Building Bazley's bound for ¹A′, ³A′ and ³A″ in LiHeH⁴⁺ (isosceles triangle with apex angle 90°, R = 2 bohr)

Two electrons move in the continuum around fixed nuclei: Li and He are each a distance R from H, at an angle of 90°, where R = 2. In atomic units Ĥ = h₁ + h₂ + 1/r₁₂, with h = −∇²/2 − 3/r_Li − 1/r_H − 2/r_He. Energies omit the nuclear repulsion, 2/2 + 3/2 + 6/2.8284 ≈ 4.621. The point group is Cs, with Li at (1.20, 0, 0), H at (−0.46, −1.11, 0) and He at (−1.57, 0.55, 0). In each of the sectors ¹A′ (totally symmetric), ³A′ and ³A″ (transforming like z), the levels are E₀ ≤ E₁ ≤ …, with each multiplet counted once. Which configurations carry the lower bound on E₀?

Bounds are rounded outwards (lower ones down, upper ones up). Gaps and percentages come from the printed numbers.

The states of h below −0.88 are counted by the eigenvalues above 1 of its Birman–Schwinger kernel. Expanding that in 1950 Sturmians, with a bound on the rest, shows that eigenvalue number 28 is at most 0.995, so there are only 27: 18×a′ + 9×a″. Gaussian orbitals |i⟩ approximate those, and 6×a′ + 2×a″ more, marked °, allow for correlation. Bounds on their residuals prove h ≥ Σ eᵢ|i⟩⟨i| − 0.88(1 − P), where P projects on all 35. These are the main ones used below, with their radius about the centre of charge, their mean inverse distance from each kind of centre (which shows where they sit) and their e:

orbital | √⟨r²⟩ | ⟨1/r_Li⟩ | ⟨1/r_H⟩ | ⟨1/r_He⟩ | e
1a′ | 1.31 | 3.02 | 0.51 | 0.36 | −5.775
2a′ | 1.71 | 0.40 | 0.59 | 1.86 | −3.650
3a′ | 1.51 | 0.66 | 1.15 | 0.73 | −2.852
4a′ | 1.73 | 0.76 | 0.51 | 0.52 | −2.348
1a″ | 1.8 | 0.74 | 0.51 | 0.41 | −2.308
5a′ | 2.5 | 0.80 | 0.38 | 0.30 | −2.024
2a″ | 2.3 | 0.49 | 0.46 | 0.56 | −1.792
7a′ | 2.9 | 0.38 | 0.43 | 0.53 | −1.618
3a″ | 2.6 | 0.42 | 0.47 | 0.38 | −1.495
4a″ | 3.5 | 0.39 | 0.33 | 0.29 | −1.264
13a′ | 4.3 | 0.40 | 0.26 | 0.22 | −1.109
7a″ | 4.3 | 0.30 | 0.28 | 0.31 | −1.019
19a′° | 2.3 | 1.08 | 0.48 | 1.07 | −0.819
10a″° | 2.7 | 0.62 | 0.47 | 0.67 | −0.624
22a′° | 2.6 | 0.87 | 0.65 | 0.94 | −0.491
11a″° | 2.6 | 1.14 | 0.45 | 0.46 | −0.337
24a′° | 2.6 | 2.11 | 0.44 | 0.32 | −0.245

Without repulsion a configuration has its bare energy, the sum of its e. A state with an electron outside P is only known to lie above −5.775 − 0.88 = −6.655, a ceiling on every bound from these orbitals. Bazley's projection restores part of the repulsion: by Cauchy–Schwarz, 1/r₁₂ is at least the operator that is (Q r₁₂ Q)⁻¹ on a set Q of configurations and 0 elsewhere, so that replacement lowers every level. A bound is set either by an eigenvalue of the matrix inside Q or by something left outside. Q starts from the lowest configuration. Each later step adds the lowest one outside if that holds the bound down, and otherwise the one that gains most at that step. The first few give a certificate: with their bare energies D on a diagonal and a rounded matrix M ≥ Q r₁₂ Q, completing squares in D + M⁻¹ − x leaves as many negative ones as there are eigenvalues below x. That is done with the exact M⁻¹ and shown rounded, without terms under 0.0005, and rounding M and x can leave it a little below the table's row for the same configurations. The conclusions use each table's last row, and not these short certificates.

¹A′ has 24·25/2 (a′⊗a′) + 11·12/2 (a″⊗a″) = 366 configurations. From above, 256 correlated Gaussians give −9.7214, which leaves 1.8286 to recover from bare (1a′)².

added to Q | its bare energy | bound set by | E₀ ≥ | recovered
(1a′)² | −5.775 − 5.775 = −11.550 | Q's matrix | −10.171 | 75.4%
1a′ 5a′ | −5.775 − 2.024 = −7.799 | Q's matrix | −10.146 | 76.8%
1a′ 24a′° | −5.775 − 0.245 = −6.020 | Q's matrix | −10.121 | 78.1%
1a′ 13a′ | −5.775 − 1.109 = −6.884 | Q's matrix | −10.104 | 79.1%
1a′ 3a′ | −5.775 − 2.852 = −8.627 | Q's matrix | −10.093 | 79.7%
1a′ 19a′° | −5.775 − 0.819 = −6.594 | Q's matrix | −10.088 | 80.0%
1a′ 22a′° | −5.775 − 0.491 = −6.266 | Q's matrix | −10.083 | 80.2%
all 366 |  | Q's matrix | −9.973 | 86.2%

For the first three, with x = −10.124:

rows of M | rows of M⁻¹, to four decimals | diagonal of D + M⁻¹ − x
0.726  −0.170  −0.124 | 1.4399  0.1598  0.1468 | 0.0139
−0.170  1.825  −0.319 | 0.1598  0.5859  0.1323 | 2.9109
−0.124  −0.319  1.563 | 0.1468  0.1323  0.6784 | 4.7824

The quadratic form is about 4.782(v₃ + 0.031v₁ + 0.028v₂)² + 2.907(v₂ + 0.054v₁)² + 0.0011v₁². Outside Q nothing is below 1a′ 2a′ at −9.425, so E₀ ≥ −10.124, against the table's −10.121.

³A′ has 24·23/2 (a′⊗a′) + 11·10/2 (a″⊗a″) = 331 configurations. From above, 256 correlated Gaussians give −8.9564, which leaves 0.4686 to recover from bare 1a′ 2a′.

added to Q | its bare energy | bound set by | E₀ ≥ | recovered
1a′ 2a′ | −5.775 − 3.650 = −9.425 | Q's matrix | −9.058 | 78.3%
1a′ 3a′ | −5.775 − 2.852 = −8.627 | Q's matrix | −9.055 | 79.0%
1a′ 4a′ | −5.775 − 2.348 = −8.123 | Q's matrix | −9.052 | 79.6%
1a′ 7a′ | −5.775 − 1.618 = −7.393 | Q's matrix | −9.050 | 80.0%
2a′ 5a′ | −3.650 − 2.024 = −5.674 | Q's matrix | −9.049 | 80.2%
2a′ 4a′ | −3.650 − 2.348 = −5.998 | Q's matrix | −9.048 | 80.5%
2a′ 3a′ | −3.650 − 2.852 = −6.502 | Q's matrix | −9.048 | 80.5%
all 331 |  | Q's matrix | −9.042 | 81.7%

For the first three, with x = −9.053:

rows of M | rows of M⁻¹, to four decimals | diagonal of D + M⁻¹ − x
2.722  −0.332  −0.234 | 0.3793  0.0625  0.0500 | 0.0073
−0.332  2.032  −0.021 | 0.0625  0.5025  0.0140 | 0.9285
−0.234  −0.021  1.803 | 0.0500  0.0140  0.5613 | 1.4913

The quadratic form is about 1.491(v₃ + 0.033v₁ + 0.009v₂)² + 0.928(v₂ + 0.067v₁)² + 0.0015v₁². Outside Q nothing is below 1a′ 5a′ at −7.799, so E₀ ≥ −9.053, against the table's −9.052.

³A″ has 24·11 (a′⊗a″) = 264 configurations. From above, 256 correlated Gaussians give −7.4310, which leaves 0.6520 to recover from bare 1a′ 1a″.

added to Q | its bare energy | bound set by | E₀ ≥ | recovered
1a′ 1a″ | −5.775 − 2.308 = −8.083 | 1a′ 2a″ | −7.567 | 79.1%
1a′ 2a″ | −5.775 − 1.792 = −7.567 | Q's matrix | −7.532 | 84.5%
1a′ 4a″ | −5.775 − 1.264 = −7.039 | Q's matrix | −7.524 | 85.7%
1a′ 10a″° | −5.775 − 0.624 = −6.399 | Q's matrix | −7.520 | 86.3%
1a″ 5a′ | −2.308 − 2.024 = −4.332 | Q's matrix | −7.518 | 86.7%
1a′ 11a″° | −5.775 − 0.337 = −6.112 | Q's matrix | −7.516 | 87.0%
1a′ 7a″ | −5.775 − 1.019 = −6.794 | Q's matrix | −7.515 | 87.1%
all 264 |  | Q's matrix | −7.502 | 89.1%

For the first three, with x = −7.525:

rows of M | rows of M⁻¹, to four decimals | diagonal of D + M⁻¹ − x
1.805  −0.468  −0.378 | 0.5920  0.0977  0.0604 | 0.0340
−0.468  2.669  0.271 | 0.0977  0.3940  −0.0214 | 0.3520
−0.378  0.271  3.264 | 0.0604  −0.0214  0.3151 | 0.8011

The quadratic form is about 0.801(v₃ + 0.075v₁ − 0.027v₂)² + 0.351(v₂ + 0.283v₁)² + 0.0014v₁². Outside Q nothing is below 1a′ 3a″ at −7.270, so E₀ ≥ −7.525, against the table's −7.524.

Taking out of the full Q every configuration with an orbital of one symmetry lowers the bounds by:

orbitals | ¹A′ | ³A′ | ³A″
a′ | 1.577 (to bare (1a′)²) | 0.383 (to bare 1a′ 2a′) | 0.581 (to bare 1a′ 1a″)
a″ | 0.017 | 0.001 | 0.581 (to bare 1a′ 1a″)

The full bounds took 18 s. In the vector that attains each (uncertified), the slack comes from the projected repulsion and from replacing h by e. Those two parts reach from the unrounded bound up to that vector's own true energy, and so need not add up to the gap to the Gaussians' upper bound. That gap is also given relative to the ionization energy (the ion's ground energy, from a separate trial function, less this level's upper bound: −5.714 + 9.721 = 4.007 for ¹A′, −5.714 + 8.956 = 3.242 for ³A′, −5.714 + 7.431 = 1.717 for ³A″).

sector | leading weights | true − projected repulsion | ⟨h₁ + h₂⟩ − bare | gap
¹A′ | (1a′)² 0.977, 1a′ 5a′ 0.0057, 1a′ 3a′ 0.0050 | 1.6501 − 1.4905 = 0.1596 | 0.1177 | 0.2516 (6.3%)
³A′ | 1a′ 2a′ 0.993, 1a′ 3a′ 0.0051, 1a′ 4a′ 0.0010 | 0.3778 − 0.3761 = 0.0017 | 0.0849 | 0.0856 (2.6%)
³A″ | 1a′ 1a″ 0.882, 1a′ 2a″ 0.103, 1a′ 4a″ 0.010 | 0.5194 − 0.5106 = 0.0088 | 0.0658 | 0.0710 (4.1%)